The best order of 6 unequal ions in a linear harmonic trap

6 classical particles move on the x axis: 4 of kind A (charge q = 2, trap energy x²), 1 of kind B (charge q = 3, trap energy 1.5x²) and 1 of kind C (charge q = 6, trap energy 3x²). A pair at distance r adds qq′/r. Find the order in the ground state, and enclose its energy E₀.

Bounds, including the cost of other orders, are rounded outwards (lower ones down, upper ones up), and the closest rival's energy down and its slack up. Percentages come from the printed bounds.

Clusters first. Write each trap energy as kx²/2. The k total 17, so Lagrange's identity bounds the trap energy below by Σ_pairs kk′r²/34, and each pair can be minimized alone.
pair | number | energy | best r | minimum
AA | 6 | (2/17)r² + 4/r | 2.571 | 2.3335
AB | 4 | (3/17)r² + 6/r | 2.571 | 3.5002
AC | 4 | (6/17)r² + 12/r | 2.571 | 7.0004
BC | 1 | (9/17)r² + 18/r | 2.571 | 10.5006
So E₀ ≥ 66.50. The sum of a triple's three such pair energies has the minimum (certified as below) AAA 7.810 (×4), ABA 10.290 (×6), ACA 17.510 (×6), ACB 22.669 (×4). Each pair lies in 4 triples, and dividing the total by 4 gives E₀ ≥ 72.17. The 15 clusters of 4, divided by 6, give 77.41. The 6 clusters of 5, divided by 4, give 81.36.

In a fixed order each pair energy is convex in x′ − x, so it lies above its tangent at trial positions, a constant force qq′/r². The particles then decouple. With G the net force on one from the others, minimizing kx²/2 − Gx gives E ≥ E_trial − Σ (kx − G)²/(2k) for that whole order. Take AABCAA at −3.06, −2.01, −0.95, 0.52, 1.92, 3.01. For each later particle, a row gives the distance, the pair energy and the force on that particle.
A₁ | 1.05, 3.80952, 3.6281 | 2.11, 2.8436, 1.3477 | 3.58, 3.35196, 0.9363 | 4.98, 0.80321, 0.1613 | 6.07, 0.65898, 0.1086
A₂ | 1.06, 5.66038, 5.34 | 2.53, 4.74308, 1.8747 | 3.93, 1.01781, 0.259 | 5.02, 0.79681, 0.1587
B₃ | 1.47, 12.2449, 8.3299 | 2.87, 2.09059, 0.7284 | 3.96, 1.51515, 0.3826
C₄ | 1.4, 8.57143, 6.1224 | 2.49, 4.81928, 1.9355
A₅ | 1.09, 3.66972, 3.3667
particle | G | kx | slack
A₁ | −6.182 | −6.12 | 0.00096
A₂ | −4.0043 | −4.02 | 6.2×10⁻⁵
B₃ | −2.7532 | −2.85 | 0.0016
C₄ | 3.083 | 3.12 | 0.00011
A₅ | 3.9044 | 3.84 | 0.0010
A₆ | 5.9521 | 6.02 | 0.0012
The rows' pair energies sum to 11.46727 + 12.21808 + 15.85064 + 13.39071 + 3.66972, and the trap adds 28.31515. The minimum for AABCAA is therefore in [84.9066, 84.9116].

trial for AABCAA | lower | upper | gap/E₀
equal spacing 1.2 from −3.1, matched to the equilibrium | 74 | 87 | 15%
equilibrium rounded to 0.1 | 84.46 | 84.97 | 0.60%
equilibrium rounded to 0.01 | 84.9066 | 84.9116 | 0.0059%
equilibrium rounded to 0.001 | 84.910950 | 84.910993 | 5.1×10⁻⁵%
Measured from the final upper bound, the cluster bounds leave 22%, 15%, 8.8% and 4.2%.

The closest rival, AAACBA, taken at −3.08, −2.03, −1.11, 0.21, 1.74, 2.98, has the unbalanced forces 0.025, −0.011, 0.112, −0.126, −0.014, 0.014, so it can't go below its energy less its slack, 84.9903 − 0.0048 = 84.9855. Certifying all 15 orders (up to reflection) at their equilibria, in interval arithmetic, took 0.03 s.
rank | order | spacings | E, at least
1 | AABCAA | 1.06, 1.06, 1.47, 1.40, 1.08 | 84.910988
2 | AAACBA | 1.05, 0.92, 1.31, 1.53, 1.24 | 84.9898
3 | AACABA | 1.08, 1.40, 1.30, 1.04, 1.22 | 85.037
4 | AAACAB | 1.05, 0.92, 1.31, 1.36, 1.16 | 85.355
5 | AACAAB | 1.08, 1.40, 1.29, 0.89, 1.12 | 85.486
6 | AABACA | 1.05, 1.04, 0.99, 1.30, 1.61 | 85.667
7 | AAABCA | 1.04, 0.90, 0.99, 1.46, 1.61 | 85.683
8 | ABAACA | 1.20, 1.01, 0.85, 1.29, 1.61 | 85.880
9 | AAAACB | 1.03, 0.89, 0.86, 1.28, 1.69 | 85.97
10 | ACAAAB | 1.61, 1.28, 0.84, 0.86, 1.11 | 86.35
11 | AAABAC | 1.03, 0.89, 0.97, 0.98, 1.34 | 87.37
12 | AABAAC | 1.04, 1.03, 0.96, 0.84, 1.33 | 87.45
13 | AAAABC | 1.03, 0.88, 0.83, 0.96, 1.50 | 87.50
14 | ABAAAC | 1.20, 0.99, 0.82, 0.83, 1.32 | 87.68
15 | BAAAAC | 1.10, 0.85, 0.81, 0.83, 1.32 | 88.17
The first equilibrium's energy is at most 84.910989. So 84.910988 ≤ E₀ ≤ 84.910989, and the ground state is AABCAA. Any inequivalent order costs at least 0.078 more, about 0.092% of E₀.